The transverse-field Ising model on a polyhedron of 8 triangles and 4 quadrilaterals, at Γ = 3

With Pauli matrices on 10 sites, H = C − Γ Σ Xᵢ and C = Σ J ZᵢZⱼ over 20 bonds:
J = 1 on the path 1–2–…–10, 1–4, 1–6, 2–4, 2–9, 3–10, 5–7, 5–8, 5–10, 6–9, 7–9, 8–10
Bound the lowest energy E₀.

Bounds are rounded outwards (lower ones down, upper ones up), and the values g(b) are rounded down before they are summed. Errors come from the printed bounds.

C is least, −12, in 6 configurations, such as {1,3,5,9} down, which frustrates 2–4, 6–7, 7–8, 8–10. So −12 − 10×3 = −42 ≤ E₀ ≤ −30, the energy with every X = 1. Give each site half of its bonds' energy, of size at most ½Σ|J|. Xᵢ anticommutes with that, so E₀ ≥ −2×√(3² + 1.5²) − 6×√(3² + 2²) − 2×√(3² + 2.5²) ≥ −36.152.

No off-diagonal element is positive, so E₀ ≥ min Hψ/ψ over configurations, for any ψ > 0 (Barta). Take ψ = r^(C/2) with r = 0.8652. If flipping site i raises C by 2bᵢ, then Hψ/ψ = Σ g(bᵢ) with g(b) = −b/2 − 3×0.8652ᵇ, which is at least −3.955 at b = 5, −3.682 at 4, −3.443 at 3, −3.246 at 2, −3.096 at 1, −3 at 0, −2.968 at −1, −3.008 at −2, −3.133 at −3, −3.354 at −4, −3.688 at −5. The worst configuration at each value of C:
C | configurations | down spins of the worst | Hψ/ψ
−12 | 6 | {1,3,5,9} | 2g(5) + 2g(3) + 4g(2) + 2g(0) ≥ −33.78
−8 | 26 | {1,3,5,7,8,9} | 2g(4) + 2g(3) + 2g(2) + 2g(1) + 2g(−2) ≥ −32.95
−6 | 100 | {1,5,9} | 2g(5) + g(3) + g(2) + 5g(0) + g(−3) ≥ −32.732
−4 | 126 | {1,2,3,5,7,8,9} | 3g(4) + 3g(1) + g(−1) + 3g(−2) ≥ −32.326
−2 | 180 | {1,3,5} | g(5) + 2g(3) + g(2) + 3g(0) + 2g(−2) + g(−5) ≥ −32.791
0 | 212 | {2,4,6} | g(4) + g(3) + 2g(2) + g(1) + 2g(−1) + g(−2) + 2g(−4) ≥ −32.365
2 | 136 | {2,5} | g(5) + g(4) + g(0) + 2g(−1) + 4g(−2) + g(−3) ≥ −31.738
4 | 108 | {2,6} | 2g(4) + g(1) + 2g(−1) + 2g(−2) + g(−3) + 2g(−4) ≥ −32.253
6 | 72 | {1,7} | g(4) + g(3) + g(0) + 3g(−2) + 3g(−3) + g(−4) ≥ −31.902
8 | 18 | {1,3} | 2g(3) + 2g(0) + 2g(−2) + 2g(−4) + 2g(−5) ≥ −32.986
10 | 20 | {5} | g(5) + 5g(−2) + 2g(−3) + g(−4) + g(−5) ≥ −32.303
12 | 14 | {2} | g(4) + 2g(−1) + g(−2) + g(−3) + 4g(−4) + g(−5) ≥ −32.863
14 | 4 | {1} | g(3) + 3g(−2) + g(−3) + 3g(−4) + 2g(−5) ≥ −33.038
20 | 2 | {} | 2g(−3) + 6g(−4) + 2g(−5) ≥ −33.766
So Barta's bound is E₀ ≥ −33.78.

The eigenvector certifies −31.50153 ≤ E₀ ≤ −31.50152. It has mean X ≈ 0.95, and weight ≈ 0.046 on the 6 minima of C. Optimized Barta and Rayleigh bounds, with sizes counted after symmetry, and errors from that upper end relative to the 1.50152 that it gains below −30:
  log ψ ∝ C (1 parameter): −33.776 (151%) and −31.459 (2.8%)
  a weight per bond (8 parameters): −32.924 (95%) and −31.469 (2.2%)
  + ZᵢZⱼ at distance 2 (17 parameters): −31.721 (15%) and −31.5003 (0.081%)
  + all ZᵢZⱼ (19 parameters, 0.1 s): −31.657 (10%) and −31.50122 (0.020%)
  + any function of each bᵢ (29 parameters, 0.1 s): −31.553 (3.4%) and −31.50143 (<0.01%)
Minimizing ⟨H⟩ subject only to ⟨O†O⟩ ≥ 0 needs no enumeration. It gives −31.565 (4.2%; 62 moments) with O spanned by 1 and single Paulis, −31.565 (4.2%; 148 moments) with bond ZZ too and −31.5033 (0.12%; 989 moments, 2 s) with all bond strings.

The two simple lower bounds at other fields, each retuned, with wC shared out among the sites and the rest bounded by C's minimum:
Γ | w | anticommutation ≥ | r | Barta ≥ | E₀ ≤
0.25 | 0.1 | −14.02 | 0.54 | −12.90 | −12.46
1 | 0.35 | −20.05 | 0.724 | −17.26 | −15.17
10 | 1 | −102.03 | 0.9529 | −101.35 | −100.47